Nine spin-polarized electrons on Haldane's sphere at 2l = 12 with V₃ repulsion

N = 9 spin-polarized electrons share the 13 orbitals of one Landau level on a sphere, a finite shell with l = 6. That is the value 2l = (5/3) N − 3 of the Read–Rezayi ν = 3/5 state. With n_m the number of pairs of angular momentum 2l − m (m odd), and Haldane's pseudopotentials V_m as coefficients,
H = n₃.
Bound the ground-state energy E.

After allowing for any numerical error, bounds are rounded outwards (lower ones down, upper ones up), and the certificate's constant down. Gaps come from the printed numbers.

The 6 numbers n_m ≥ 0 sum to 36. Spread evenly over the pair states they give 8.76923, the mean energy of all 715 states. The occupations 0011111111100 of the L_z orbitals give E ≤ 7.38300. An unrestricted determinant (60 ms) gives E ≤ 7.38300. The best vector in 43 occupation states (10 ms) gives E ≤ 7.30770. Gaps to the best upper bound are given as shares of the 1.46153 gained below that mean.

Minimizing ⟨H⟩ over mean n_m, under conditions that every state obeys, bounds E from below. The rank-k density multipole has the square G_k = 9 + 2 Σ R_k(m) n_m ≥ 0, where the 6j symbol in R_k(m) = 13(−1)^m{6 6 12−m; 6 6 k} makes it a polynomial in x = (12 − m)(13 − m)/84 − 1: R₁ = x, R₂ = (84 x² + x − 28)/55. The four holes form h_m = n_m − (5/13) w_m ≥ 0 pairs in a channel of w_m states, so n₁ ≥ 115/13, n₃ ≥ 95/13, n₅ ≥ 75/13 and so on.
The G_k with k ≤ 4 leave the bound at the trivial 0.
With G₁, …, G₅ alone, the minimum 3.57487 has n₁ ≈ 12.62, n₃ ≈ 3.574877, n₅ ≈ 9.67, n₉ ≈ 9.70 and n₁₁ ≈ 0.435, where R₅ ≈ −0.370, 0.263, −0.377, 0.325, −0.643 and G₁ = G₃ = G₄ = G₅ = 0. Dually, with rounded multipliers, every V_m ≥ 0.4095 + 0.6659 R₁ + 0.0633 R₃ + 1.0122 R₄ + 0.7412 R₅, and Σ R_k n_m ≥ −4.5, so E ≥ 36·0.4095 − 4.5·2.4826 ≥ 3.57030.
With G₁, …, G₆ alone, the minimum 4.43612 has n₁ ≈ 12.38, n₃ ≈ 4.43612, n₅ ≈ 7.82, n₇ ≈ 2.97, n₉ ≈ 6.85 and n₁₁ ≈ 1.54, where R₆ ≈ −0.204, −0.166, 0.076, 0.172, −0.455, 0.500 and G₁ = G₃ = G₄ = G₅ = G₆ = 0. Dually, again with rounded multipliers, every V_m ≥ 0.4842 + 0.6496 R₁ + 0.0449 R₃ + 0.8090 R₄ + 0.9807 R₅ + 0.4047 R₆, so E ≥ 36·0.4842 − 4.5·2.8889 ≥ 4.43115.
Each row gives the bound, and the multipole that its minimum violates most, both from unrounded n_m.
conditions | E ≥ | gap | worst multipole | time
G_k, k ≤ 4 | 0.00000 | 500% | G₅ = −11 | <1 ms
G_k, k ≤ 5 | 3.57487 | 255% | G₆ = −4.3 | <1 ms
G_k, k ≤ 6 | 4.43612 | 196% | all ≥ 0 | <1 ms
all G_k, holes | 7.30769 | 0.00068% | all ≥ 0 | 1 ms

A rounded certificate for the full linear program subtracts
h₃
from H, leaving the constant 7.3076923 and pair energies ≥ 0.0000000. So E ≥ 0 + 7.3076923 ≥ 7.30769.

In all, 7.30769 ≤ E ≤ 7.30770.

The mean n_m at each optimum, and the structure factor from all the unrounded n_m (uncertified):
m | x | spread evenly | linear program | best trial
1 | 0.57 | 10.62 | 9.26 | 10.84
3 | 0.07 | 8.77 | 7.31 | 7.31
5 | −0.33 | 6.92 | 10.65 | 5.92
7 | −0.64 | 5.08 | 4.23 | 5.80
9 | −0.86 | 3.23 | 3.40 | 3.90
11 | −0.98 | 1.38 | 1.15 | 2.23
G_k/9 for k = 1, …, 12, linear program: 0, 0.16, 0.81, 0.46, 0.05, 0.44, 0.87, 0.33, 0, 0.21, 0.29, 0.37.
Best trial: 0.00, 0.85, 0.12, 0.24, 0.27, 0.41, 0.32, 0.48, 0.50, 0.36, 0.34, 0.10.

With the same H and other fluxes:
2l | E ≥ | E ≤
10 | 9.54545 | 9.54546
11 | 8.50000 | 8.50001
12 | 7.30769 | 7.30770
13 | 6.00000 | 6.44822
The cusp E(11) + E(13) − 2E(12) lies between −0.11540 and 0.33285, which leaves its sign open.